A waveguide of width 2 with three bulges

x | 0 | 4 | 7 | 11 | 15 | 17 | 19 | 20 | 24 | 26 | 28 | 29 | 30
ceiling | 2 | 3 | −1 | −2 | −2 | −5 | −3 | −3 | −2 | −4 | −5 | −6 | −7
floor | 0 | −1 | −3 | −4 | −6 | −6 | −5 | −7 | −6 | −7 | −8 | −9 | −9

Two hard walls run straight between these heights, and level beyond them. Bound the eigenvalues λₙ of −∇² below the continuum.

Bounds are rounded outwards (lower ones down, upper ones up), and all levels with the potential V are rounded down. Gaps and percentages come from the printed numbers.

The continuum's edge is π²/4 = 2.467401. A cross-section of width w costs at least V = π²/w², so the lowest level of −f″ + Vf is a lower bound. Trial states f(x) times the local transverse ground state instead see W = V + (π²(a² + ab + b²)/3 + (a − b)²/4)/w², where a and b are the floor's and ceiling's slopes. So every level of −f″ + Wf is an upper bound (Born–Huang).

x | w | a, b | Ww²
0 to 4 | 2 to 4 | −1/4, 1/4 | 49π²/48 + 1/16 = 10.14
4 to 7 | 4 to 2 | −2/3, −4/3 | 55π²/27 + 1/9 = 20.22
7 to 11 | 2 | −1/4, −1/4 | 17π²/16 = 10.49
11 to 15 | 2 to 4 | −1/2, 0 | 13π²/12 + 1/16 = 10.75
15 to 17 | 4 to 1 | 0, −3/2 | 7π²/4 + 9/16 = 17.83
17 to 19 | 1 to 2 | 1/2, 1 | 19π²/12 + 1/16 = 15.69
19 to 20 | 2 to 4 | −2, 0 | 7π²/3 + 1 = 24.03
20 to 24 | 4 | 1/4, 1/4 | 17π²/16 = 10.49
24 to 26 | 4 to 3 | −1/2, −1 | 19π²/12 + 1/16 = 15.69
26 to 28 | 3 | −1/2, −1/2 | 5π²/4 = 12.34
28 to 29 | 3 | −1, −1 | 2π² = 19.74
29 to 30 | 3 to 2 | 0, −1 | 4π²/3 + 1/4 = 13.41

At the energy edge − κ², the solution that decays on the left starts with f′/f = κ. By Sturm, a level lies lower exactly if f has a node or ends with f′/f < −κ. In unit steps, integrate with each step's least V at κ = 1.4, and with its largest W at κ = 1.2. The integration carries unrounded values.

to x | w there | least V | f′/f | largest W | f′/f
1 | 5/2 | 1.579 | 1.075 | 2.534 | 1.225
2 | 3 | 1.097 | 0.825 | 1.622 | 0.850
3 | 7/2 | 0.806 | 0.626 | 1.126 | 0.519
4 | 4 | 0.617 | 0.456 | 0.828 | 0.196
5 | 10/3 | 0.617 | 0.390 | 1.819 | 0.717
6 | 8/3 | 0.888 | 0.541 | 2.843 | 1.293
7 | 2 | 1.388 | 0.864 | 5.054 | 1.991
8 | 2 | 2.467 | 1.360 | 2.622 | 1.309
9 | 2 | 2.467 | 1.398 | 2.622 | 1.266
10 | 2 | 2.467 | 1.400 | 2.622 | 1.263
11 | 2 | 2.467 | 1.400 | 2.622 | 1.263
12 | 5/2 | 1.579 | 1.075 | 2.689 | 1.287
13 | 3 | 1.097 | 0.825 | 1.721 | 0.903
14 | 7/2 | 0.806 | 0.626 | 1.195 | 0.572
15 | 4 | 0.617 | 0.456 | 0.878 | 0.259
16 | 5/2 | 0.617 | 0.390 | 2.853 | 1.234
17 | 1 | 1.579 | 0.923 | 17.834 | 4.1
18 | 3/2 | 4.386 | 1.942 | 15.689 | 3.829
19 | 2 | 2.467 | 1.428 | 6.973 | 2.447
20 | 4 | 0.617 | 0.645 | 6.007 | 2.234
21 | 4 | 0.617 | 0.463 | 0.655 | 0.508
22 | 4 | 0.617 | 0.393 | 0.655 | 0.052
23 | 4 | 0.617 | 0.361 | 0.655 | −0.354
24 | 4 | 0.617 | 0.346 | 0.655 | −1.311
25 | 7/2 | 0.617 | 0.339 | 1.281 | node
26 | 3 | 0.806 | 0.467 | 1.743 | –
27 | 3 | 1.097 | 0.691 | 1.371 | –
28 | 3 | 1.097 | 0.750 | 1.371 | –
29 | 3 | 1.097 | 0.764 | 2.193 | –
30 | 2 | 1.097 | 0.767 | 3.352 | –

The first ends above −1.4 with no node, so no level is below 0.5074. The second has a node, so λ₁ ≤ 1.028. These and finer steps give these levels, where with V only the first is a bound:

step | levels with V | with W
1 | 0.7466, 0.9252, 1.009, 1.084, 1.408, 1.564, 1.786, 1.808, 2.191, 2.304 | 0.9571, 1.502, 1.643, 1.684, 2.009, 2.46326
1/4 | 0.7692, 1.011, 1.137, 1.141, 1.464, 1.712, 1.910, 2.027, 2.344, 2.4231 | 0.9146, 1.332, 1.440, 1.532, 1.920, 2.261
1/32 | 0.7773, 1.041, 1.160, 1.183, 1.485, 1.762, 1.950, 2.101, 2.3900, 2.45834 | 0.9057, 1.292, 1.385, 1.505, 1.899, 2.201, 2.4049, 2.4514

Cutting off a lead 1.5 widths down with a Robin wall of coefficient κ leaves a tail that costs at least its threshold minus κ². So λₙ is at least the smaller of that and the cut region's n-th level, which finite elements bound by Lehmann–Goerisch. The same functions, with tails that decay at the rate κ, give upper bounds. Binding is the edge minus the upper bound.

n | κ | lower | upper | binding/edge | gap/binding
1 | 1.266 | 0.862512 | 0.862514 | 65.0% | 0.00012%
2 | 1.105 | 1.24597 | 1.24598 | 49.5% | 0.00082%
3 | 1.051 | 1.36164 | 1.36165 | 44.8% | 0.00090%
4 | 1.03 | 1.40538 | 1.40539 | 43.0% | 0.00094%
5 | 0.8361 | 1.76817 | 1.76818 | 28.3% | 0.0014%
6 | 0.6051 | 2.10111 | 2.10112 | 14.8% | 0.0027%
7 | 0.4541 | 2.26110 | 2.26113 | 8.36% | 0.015%
8 | 0.424 | 2.28753 | 2.28754 | 7.29% | 0.0056%

Neumann cuts at x = 0 and 30 leave level 9 at or above 2.582, so exactly eight levels lie below the edge. Of the binding energies of the first eight, in steps of 1/32, V gives 105%, 117%, 118%, 121%, 140%, 193%, 251% and 204%, and W gives 97%, 96%, 98%, 91%, 81%, 73%, 30% and 9%. The stepped V also has two spurious levels.